A wire network of eight cells at flux 1/8 per square

· 1 2 ·
3 4 2 5
6 6 7 ·
8 8 8 ·

Equal digits mark the unit squares of one cell, and thin wires follow the cells' outlines. With f = 1/8 flux quanta per square, bound the lowest eigenvalue λ of (−i d/ds − a)², where a is the vector potential along a wire and junctions are Kirchhoff. In a superconductor, λ sets the Little–Parks shift of Tc.

Bounds are rounded outwards (lower ones down, upper ones up). Percentages come from the printed bounds.

From the picture's lower left corner, the junctions are at A(2, 4), B(1, 3), C(2, 3), D(3, 3), E(0, 2), F(1, 2), G(2, 2), H(3, 2), I(0, 1), J(2, 1), K(3, 1). A ring of length P whose flux is δ from an integer costs at least (2πδ/P)². Share out each wire's kinetic energy among rings:

cells enclosed | wires | P | flux | level | share | share×level ≥
3 | BE BF EF | 4 | 1/8 | π²/256 | 3/10 | 0.0115
5 | DH DH′ | 4 | 1/8 | π²/256 | 1/2 | 0.0192
8 | IJ IK JK | 8 | 3/8 | 9π²/1024 | 3/10 | 0.0260
6, 8 | EF EI FG GJ IK JK | 10 | 5/8 | 9π²/1600 | 1/5 | 0.0111
7, 8 | GH GJ HK IJ IK | 10 | 1/2 | π²/100 | 3/10 | 0.0296
1, 2, 4 | AB AD BF DH FG GH | 8 | 1/2 | π²/64 | 3/10 | 0.0462
1, 3, 4 | AB AC BE CG EF FG | 8 | 3/8 | 9π²/1024 | 3/10 | 0.0260
2, 4, 5 | AC AD BC BF DH′ FG GH | 10 | 1/2 | π²/100 | 1/5 | 0.0197
2, 5, 7 | AC AD CG DH′ GJ HK JK | 10 | 1/2 | π²/100 | 3/10 | 0.0296
3, 4, 6 | BC BE CG EI GJ IJ | 8 | 1/2 | π²/64 | 1/5 | 0.0308
4, 6, 7 | BC BF CG EF EI GH HK IJ JK | 10 | 1/2 | π²/100 | 1/5 | 0.0197
1, 2, 3, 4, 6, 7, 8 | AB AD BE DH EI HK IK | 14 | 11/8 | 9π²/3136 | 1/5 | 0.0056

No wire's shares may exceed 1 in all, and each wire collects share×level from every ring through it. The phase θ is for later.

wire | cells beside it | ℓ | θ = 2πf∫x dy | share used | cost per probability
AB | 1 | 2 | −π/4 | 4/5 | 0.0462 + 0.0260 + 0.0056 = 0.0778
AC | 1, 2 | 1 | −π/2 | 4/5 | 0.0260 + 0.0197 + 0.0296 = 0.0753
AD | 2 | 2 | −3π/4 | 1 | 0.0462 + 0.0197 + 0.0296 + 0.0056 = 0.1011
BC | 1, 4 | 1 | 0 | 3/5 | 0.0197 + 0.0308 + 0.0197 = 0.0702
BE | 3 | 2 | 0 | 1 | 0.0115 + 0.0260 + 0.0308 + 0.0056 = 0.0739
BF | 3, 4 | 1 | −π/4 | 1 | 0.0115 + 0.0462 + 0.0197 + 0.0197 = 0.0971
CG | 2, 4 | 1 | −π/2 | 1 | 0.0260 + 0.0296 + 0.0308 + 0.0197 = 0.1061
DH | 2, 5 | 1 | −3π/4 | 1 | 0.0192 + 0.0462 + 0.0056 = 0.0710
DH′ | 5 | 3 | −π | 1 | 0.0192 + 0.0197 + 0.0296 = 0.0685
EF | 3, 6 | 1 | 0 | 1 | 0.0115 + 0.0111 + 0.0260 + 0.0197 = 0.0683
EI | 6 | 1 | 0 | 4/5 | 0.0111 + 0.0308 + 0.0197 + 0.0056 = 0.0672
FG | 4, 6 | 1 | 0 | 1 | 0.0111 + 0.0462 + 0.0260 + 0.0197 = 0.1030
GH | 2, 7 | 1 | 0 | 1 | 0.0296 + 0.0462 + 0.0197 + 0.0197 = 0.1152
GJ | 6, 7 | 1 | −π/2 | 1 | 0.0111 + 0.0296 + 0.0296 + 0.0308 = 0.1011
HK | 7 | 1 | −3π/4 | 1 | 0.0296 + 0.0296 + 0.0197 + 0.0056 = 0.0845
IJ | 6, 8 | 2 | 0 | 1 | 0.0260 + 0.0296 + 0.0308 + 0.0197 = 0.1061
IK | 8 | 5 | 3π/4 | 1 | 0.0260 + 0.0111 + 0.0296 + 0.0056 = 0.0723
JK | 7, 8 | 1 | 0 | 1 | 0.0260 + 0.0111 + 0.0296 + 0.0197 = 0.0864

The cheapest wire bounds the whole, so λ ≥ 0.0672, set by EI. From above, London's trial state has constant modulus. If its phase winds (0, 0, 0, 0, 0, 0, 0, 1) times around the cells, its loop currents 2πj obey Kirchhoff's equations, with lengths as resistances and winding − flux as the source:

4j₁ − j₂ − j₄ = −1/8
−j₁ + 6j₂ − j₄ − j₅ − j₇ = −1/4
4j₃ − j₄ − j₆ = −1/8
−j₁ − j₂ − j₃ + 4j₄ − j₆ = −1/8
−j₂ + 4j₅ = −1/8
−j₃ − j₄ + 6j₆ − j₇ − 2j₈ = −1/4
−j₂ − j₆ + 4j₇ − j₈ = −1/8
−2j₆ − j₇ + 8j₈ = 1 − 3/8

Thus j ≈ (−0.08141, −0.09177, −0.07425, −0.10888, −0.05419, −0.06310, −0.05613, 0.05533), and Σj×(right side) ≈ 0.1202. Times 4π², over the total length 28, this gives λ ≤ 0.1695. The windings (0, 0, 0, 0, 0, 1, 0, 0) give the next-lowest value, 0.1814.

Solving on each wire gives an exact count. The levels below k² number Σ⌊kℓ/π⌋ plus the negative pivots of the Hermitian matrix with diagonal Σ cot kℓ and off-diagonals −Σexp(iθ)/sin kℓ.

Here every kℓ is below π, so only the pivots count.

k | pivots, A to K | count
0.3682 | 4.80, 6.93, 4.46, 3.45, 5.82, 4.13, 5.53, 3.45, 1.01, 3.34, 0.0013 | 0
0.3683 | 4.80, 6.93, 4.46, 3.45, 5.82, 4.12, 5.52, 3.44, 1.00, 3.33, −0.0035 | 1

The count gives 0.135571 ≤ λ ≤ 0.135645. The rings reach 50% of that upper bound, and London's exceeds it by 25%.

The three methods at this and other fields:

flux f | rings' bound, best shares | λ | London's bound | windings
1/20 | 0.0195 | 0.0350 to 0.0351 | 0.0360 | (0, 0, 0, 0, 0, 0, 0, 0)
1/10 | 0.0540 | 0.114 to 0.115 | 0.142 | (0, 0, 0, 0, 0, 0, 0, 1)
1/8 | 0.0702 | 0.135571 to 0.135645 | 0.170 | (0, 0, 0, 0, 0, 0, 0, 1)
1/5 | 0.0707 | 0.157 to 0.158 | 0.219 | (0, 1, 0, 0, 0, 0, 0, 1)
3/10 | 0.0616 | 0.131 to 0.132 | 0.212 | (0, 1, 0, 0, 0, 1, 0, 1)
2/5 | 0.0534 | 0.155 to 0.156 | 0.308 | (0, 1, 0, 1, 0, 1, 0, 1)
1/2 | 0.119 | 0.195 to 0.196 | 0.405 | (0, 1, 0, 1, 0, 1, 1, 1)